Glauber dynamics of the Ising model with mixed couplings in a field on the anisotropic triangular lattice

Every site of the anisotropic triangular lattice (each site has 4 slanted bonds and 2 horizontal bonds) has a spin + or −. A configuration's weight has a factor 3/4 per slanted bond with equal spins, 2 per horizontal bond with equal spins and 2 per +. At rate 1 each site is redrawn given the rest. Bound the generator's least nonzero decay rate Δ, for all large periodic systems whose sides are multiples of 6 cells.

All bounds and ranges are rounded outwards (lower limits down, upper ones up).

Dobrushin's bound. A one-site difference between two coupled copies heals at rate 1. It spreads to a neighbour no faster than its influence, the total variation by which it changes that neighbour's law. So Δ ≥ 1 − Σ influence. Throughout, outside neighbours are treated as independent, even if shared or adjacent, which only adds cases. A site's law, as one neighbour (the partner) changes, with one row for each value of its odds:
other neighbours | odds +:− without the partner | P(+) if the partner is +, − | influence (decimals rounded up)
slanted bond (largest only):
slanted +++, horizontal ++ | 27:8 | 81/113, 9/11 | 126/1243
slanted +++, horizontal +− | 27:32 | 81/209, 9/17 | 504/3553
slanted +++, horizontal −− | 27:128 | 81/593, 9/41 | 0.0830
slanted ++−, horizontal +− | 3:2 | 9/17, 2/3 | 7/51
slanted ++−, horizontal −− | 3:8 | 9/41, 1/3 | 14/123
slanted +−−, horizontal +− | 8:3 | 2/3, 32/41 | 14/123
slanted +−−, horizontal −− | 2:3 | 1/3, 8/17 | 7/51
slanted −−−, horizontal −− | 32:27 | 8/17, 128/209 | 504/3553
horizontal bond (largest only):
slanted ++++, horizontal + | 81:64 | 81/113, 81/209 | 0.3293
slanted ++++, horizontal − | 81:256 | 81/209, 81/593 | 0.2510
slanted +++−, horizontal + | 9:4 | 9/11, 9/17 | 54/187
slanted +++−, horizontal − | 9:16 | 9/17, 9/41 | 216/697
slanted ++−−, horizontal + | 4:1 | 8/9, 2/3 | 2/9
slanted ++−−, horizontal − | 1:1 | 2/3, 1/3 | 1/3
slanted +−−−, horizontal − | 16:9 | 32/41, 8/17 | 216/697
slanted −−−−, horizontal − | 256:81 | 512/593, 128/209 | 0.2510
With the largest influences rounded up, 1 − (4·0.1419 + 2·1/3) is about −0.23, so it fails.

Pairs. Minus the generator is a sum H of projectors hₓ = 1 − (conditional average over site x), which commute unless adjacent, so H² ≥ H + Σ{h,h′} over bonds. Also {h,h′} ≥ −c(h + h′), with c the two sites' maximal correlation given the rest. The largest distinct values:
bond | their odds without each other | joint weights | c²
slanted | 27:32, 27:32 | [[729,1152], [1152,1024]] | 580608²/(1881·2176·1881·2176) = 0.02012
horizontal | 1:1, 1:1 | [[2,1], [1,2]] | 3²/(3·3·3·3) = 1/9
So the largest c on each bond equals the largest influence, and this gains nothing on Dobrushin.

Clusters. A semidefinite program shares the products in H² among the bonds and the connected sets of k sites, so that each set's Σb{h,h′} + Σah is ≥ 0 for every boundary. Then Δ ≥ 1 − Σa, summed over the sets that contain a site.
k | shapes | boundary cases | Δ ≥ (each a constant) | Δ ≥ (each a depends on the neighbours) | unknowns in the latter | seconds
2 | 2 | 133 | fails (≈ −0.23) | fails (≈ −0.056) | 44 | 0.08
3 | 4 | 2394 | fails (≈ −0.16) | fails (≈ −0.0075) | 274 | 7

Upper bound. Δ ≤ ⟨H²⟩/⟨H⟩ for any test function. Take Σεₓuₓ, with u = 1, −1 on +, − and ε changing sign across slanted bonds only. With dₓ = hₓuₓ, the ratio is 1 + 2Σ_bonds Re(ε*ε′)⟨dd′⟩/Σ_sites |ε|²⟨d²⟩. Each average lies between its extremes over all boundary conditions of a surrounding patch:
patch | ⟨d²⟩ | ⟨dd′⟩ slanted | ⟨dd′⟩ horizontal | Δ ≤
10 sites (0.07 s) | 0.334 to 0.816 | 0.0326 to 0.094 | −0.236 to −0.065 | 0.681
14 sites (0.1 s) | 0.386 to 0.771 | 0.0371 to 0.0887 | −0.225 to −0.069 | 0.629
20 sites (2 s) | 0.419 to 0.736 | 0.0428 to 0.0821 | −0.211 to −0.094 | 0.512
Per cell, the last is 1 + (−4·0.0428 − 2·0.094)/(0.736). So Δ ≤ 0.512, and none of these lower bounds is positive.